A waveguide of width 5 with one bulge

x | 0 | 4 | 7 | 8 | 10 | 13 | 17
ceiling | 5 | 4 | 4 | 3 | 4 | 7 | 5
floor | 0 | 0 | 0 | 0 | 0 | 0 | 0

Two hard walls run straight between these heights, and level beyond them. Bound the eigenvalues λₙ of −∇² below the continuum.

Bounds are rounded outwards (lower ones down, upper ones up). Gaps and percentages come from the printed numbers.

The continuum's edge is π²/25 = 0.3947842. A cross-section of width w costs at least V = π²/w², so the lowest level of −f″ + Vf is a lower bound. Trial states f(x) times the local transverse ground state instead see W = V + (π²(a² + ab + b²)/3 + (a − b)²/4)/w², where a and b are the floor's and ceiling's slopes. So every level of −f″ + Wf is an upper bound (Born–Huang).

x | w | a, b | Ww²
0 to 4 | 5 to 4 | 0, −1/4 | 49π²/48 + 1/64 = 10.09
4 to 7 | 4 | 0, 0 | π² = 9.870
7 to 8 | 4 to 3 | 0, −1 | 4π²/3 + 1/4 = 13.41
8 to 10 | 3 to 4 | 0, 1/2 | 13π²/12 + 1/16 = 10.75
10 to 13 | 4 to 7 | 0, 1 | 4π²/3 + 1/4 = 13.41
13 to 17 | 7 to 5 | 0, −1/2 | 13π²/12 + 1/16 = 10.75

At the energy edge − κ², the solution that decays on the left starts with f′/f = κ. By Sturm, a level lies lower exactly if f has a node or ends with f′/f < −κ. In unit steps, integrate with each step's least V at κ = 0.27, and with its largest W at κ = 0. The integration carries unrounded values.

to x | w there | least V | f′/f | largest W | f′/f
1 | 19/4 | 0.395 | 0.270 | 0.447 | 0.052
2 | 9/2 | 0.437 | 0.303 | 0.498 | 0.144
3 | 17/4 | 0.487 | 0.357 | 0.559 | 0.264
4 | 4 | 0.546 | 0.425 | 0.631 | 0.388
5 | 4 | 0.617 | 0.500 | 0.617 | 0.437
6 | 4 | 0.617 | 0.528 | 0.617 | 0.458
7 | 4 | 0.617 | 0.538 | 0.617 | 0.466
8 | 3 | 0.617 | 0.541 | 1.490 | 0.952
9 | 7/2 | 0.806 | 0.654 | 1.195 | 0.904
10 | 4 | 0.617 | 0.578 | 0.878 | 0.742
11 | 5 | 0.395 | 0.415 | 0.838 | 0.685
12 | 6 | 0.274 | 0.258 | 0.536 | 0.496
13 | 7 | 0.201 | 0.104 | 0.372 | 0.316
14 | 13/2 | 0.201 | −0.019 | 0.255 | 0.127
15 | 6 | 0.234 | −0.112 | 0.299 | 0.024
16 | 11/2 | 0.274 | −0.182 | 0.356 | −0.015
17 | 5 | 0.326 | −0.217 | 0.430 | 0.020

The first ends above −0.27 with no node, so no level is below 0.3218. The second fails to show binding. These and finer steps give these levels, where with V only the first is a bound:

step | levels with V | with W
1 | 0.3258 | unbound
1/4 | 0.3437 | 0.38720
1/32 | 0.3493 | 0.3829

Cutting off a lead 1.5 widths down with a Robin wall of coefficient κ leaves a tail that costs at least its threshold minus κ². So λₙ is at least the smaller of that and the cut region's n-th level, which finite elements bound by Lehmann–Goerisch. The same functions, with tails that decay at the rate κ, give upper bounds. Binding is the edge minus the upper bound.

n | κ | lower | upper | binding/edge | gap/binding
1 | 0.1522 | 0.371588 | 0.371590 | 5.88% | 0.0086%

Neumann cuts at x = 0 and 17 leave level 2 at or above 0.5350, so exactly one level lies below the edge. Of the binding energy of λ₁, in steps of 1/32, V gives 196%, and W gives 51%.